(A + E)⊗e pseudo-Jahn–Teller model with anharmonicity: lowest level of a sector

A level |s⟩ (σz = −1) and two degenerate levels |i⟩ (σz = +1) are mixed by two degenerate vibrations aᵢ. Their number of quanta, N = Σaᵢ†aᵢ, has no cut-off, and in units of one quantum
H = N + σz + 0.2N(N − 1) + 0.8Σᵢ(|s⟩⟨i| + |i⟩⟨s|)(aᵢ + aᵢ†).
Enclose the lowest energy E among the states that H connects to |s⟩ with no quanta.

Bounds are rounded outwards (lower ones down, upper ones up). Gaps, misses and percentage errors come from the printed numbers.

Rotations and reflections leave one state for each N: (Σaᵢ†²)ʲ on the starting state for N = 2j, and Σaᵢ†|i⟩⟨s| on that for N = 2j+1. Raising an |s⟩ state gives Σaᵢaᵢ† = N + 2 as the squared norm, and lowering it gives N. In this chain d(n) = ⟨n|H|n⟩ and β(n) = ⟨n−1|H|n⟩², counting sites from 0.
d(2j) = 2j − 1 + 0.2(2j)(2j−1) = 0.8j² + 1.6j − 1, β(2j) = 0.64(2j).
d(2j+1) = (2j+1) + 1 + 0.2(2j+1)(2j) = 0.8j² + 2.4j + 2, β(2j+1) = 0.64(2j+2).
Thus d = −1, 2, 1.4, 5.2, 5.4, 10, 11, 16.4, … and β = 0, 1.28, 1.28, 2.56, 2.56, 3.84, 3.84, 5.12, ….

For any weight q > 0, a link can lower the energy by at most qψ(n)² + (β/q)ψ(n−1)², by a completed square. So H ≥ diag R, with R(n) = d(n) − q(n) − β(n+1)/q(n+1) and q(0) = 0. The weights q(2j) = 2j and q(2j+1) = 1.25(2j+2) give
R(2j) = 0.8j² + 1.6j − 1 − 2j − 0.512 = 0.8j² − 0.4j − 1.512,
R(2j+1) = 0.8j² + 2.4j + 2 − 1.25(2j+2) − 0.64 = 0.8j² − 0.1j − 1.14.
So R = −1.512, −1.14, −1.112, −0.44, 0.888, … and E ≥ R(0) = −1.512.

Now keep sites 0 to 4 exact. For the tail, q(2j) = 1.25(2j) and q(2j+1) = 1.25(2j+2) give
R(2j) = 0.8j² + 1.6j − 1 − 1.25(2j) − 0.512 = 0.8j² − 0.9j − 1.512,
R(2j+1) = 0.8j² + 2.4j + 2 − 1.25(2j+2) − 0.512 = 0.8j² − 0.1j − 1.012.
Beyond site 4, R(n) ≥ R(5) = 1.988 ≥ x = −1.441, so there the pivots of H − x, eliminated inwards by p(n) = d(n) − x − β(n+1)/p(n+1), are at least q(n). From q(5) = 7.5, rounding down:
p(4): 6.841 − 3.84/7.5 → 6.329
p(3): 6.641 − 2.56/6.329 → 6.236
p(2): 2.841 − 2.56/6.236 → 2.43
p(1): 3.441 − 1.28/2.43 → 2.914
p(0): 0.441 − 1.28/2.914 → 0.001
All are positive, so E ≥ −1.441. The state ψ = (50, −19, 9, −2, 1) has Σψ² = 2947 and Σdψ² = −2500 + 722 + 113.4 + 20.8 + 5.4 = −1638.4, and the links subtract 2(950√1.28 + 171√1.28 + 18√2.56 + 2√2.56) ≥ 2600.5, so ⟨H⟩ ≤ (−1638.4 − 2600.5)/2947 ≤ −1.438.

The coupling lowers the level by S = d(0) − E ≈ 0.439. Each row is a separate certificate, whose pivots keep more digits than the worked ones.
last site kept | lower (pivots) | upper (chain cut there) | gap/S | time
1 | −1.62 (tail) | −1.37 | 0.57 | 4 ms
2 | −1.443 | −1.429 | 0.032 | 3 ms
3 | −1.43969 | −1.43880 | 0.0020 | 3 ms
4 | −1.439486 | −1.439430 | 1.3e-4 | 3 ms
5 | −1.4394674 | −1.4394655 | 4.3e-6 | 5 ms
6 | −1.439466663 | −1.439466616 | 1.1e-7 | 4 ms
(tail): set by the least R further out.

The bound −1.512 misses by 17% of S, of which 84% is ⟨R⟩ − R(0) and 16% the dropped squares. Uncertified, ⟨N⟩ ≈ 0.188 and ⟨σz⟩ ≈ −0.742.

Second-order perturbation theory about site 0 gives −1 − 1.28/3 ≈ −1.42667, which is too high by 2.9% of S. Fourth order adds (1.28/3²)(1.28/3 − 1.28/2.4) ≈ −0.01517, and the sum, −1.44184, is too low by 0.54% of S.

With the couplings scaled by λ, new round weights, and the miss and S taken from each row's upper bound:
λ | bound from the least R | E | its miss/S
0.25 | −1.03200 | [−1.02673, −1.02672] | 20%
0.5 | −1.1280 | [−1.1076, −1.1075] | 19%
1.5 | −2.152 | [−2.009, −2.008] | 14%
2 | −3.060 | [−2.799, −2.798] | 15%
3 | −5.200 | [−4.867, −4.866] | 8.6%